The saturation field of the spin-½ Heisenberg J₂–J₃ chain

Each site n ∈ ℤ has a spin Sₙ of length ½ (ħ = 1), and

H = H₀ − h Sᶻ_total, with H₀ = Σₙ [Sₙ·Sₙ₊₂ − Sₙ·Sₙ₊₃].

Bracket h_sat, the least h at which the polarized state is a ground state.

Bounds are rounded outwards (lower ones down, upper ones up), sometimes with a tiny safety margin, but values after ≈ are rounded to the nearest. Excesses come from the printed numbers.

The polarized state has ⟨H₀⟩ = 1/4 − 1/4 = 0 per site. A magnon (one spin lowered by a step) of momentum k costs h + T(k), with T(k) = cos 2k − cos 3k.

With u = cos k, h + T = h − 4u³ + 2u² + 3u − 1. This is h at k = 0 and h + 2 at k = π. Over all k, the largest root in h occurs at k ≈ 0.617π. Below it a magnon lowers the energy, so h_sat ≥ h₁ = (25 + 20√10)/54 ≈ 1.634177.

For each spin let ν = ½ − Sᶻ and β = S⁺. Then, summing the quadratic form over sites, H = const + β†(h + T)β + V, with

V = Σₙ [νₙνₙ₊₂ − νₙνₙ₊₃].

Magnons attract through νₙνₙ₊₃, so h₁ might not suffice.

From above, H is the sum of the translates of

K = (1/2) (S₁·S₃ + S₂·S₄) − S₁·S₄ − h[(1/4) (Sᶻ₁ + Sᶻ₂ + Sᶻ₃ + Sᶻ₄)],

whose polarized state lies below all its states with 1, 2, 3 and 4 magnons beyond h ≈ 2.00000, 1.732, 0.667 and 0.000, so h_sat ≤ 2.00001. Longer runs of sites, and added terms that cancel between translates, give these upper bounds:

cluster | equal shares | best terms added | excess over 1.63417 | time
S₁…S₄ | 2.00001 | 1.6356 | 0.088% | 0.06 s
S₁…S₅ | 2.283 | 1.63418 | 0.00061% | 0.07 s

So 1.63417 ≤ h_sat ≤ 1.63418, which is within 0.00001 of h₁. The upper bound comes from the row S₁…S₅, by a separate certificate that is not printed.

With coupling g on Sₙ·Sₙ₊₃:

g | h₁ | reached at | best upper bound on S₁…S₆
−0.25 | 49/27 ≈ 1.8148 | cos k = −1/6 | 1.8431
−0.5 | (46 + 13√13)/54 ≈ 1.7199 | k ≈ 0.586π | 1.7199
−1.5 | (−8 + 85√85)/486 ≈ 1.5960 | k ≈ 0.631π | 1.5961
−2 | 1.5747 | k ≈ 0.639π | 1.5747
−3 | 1.5516 | k ≈ 0.648π | 1.5517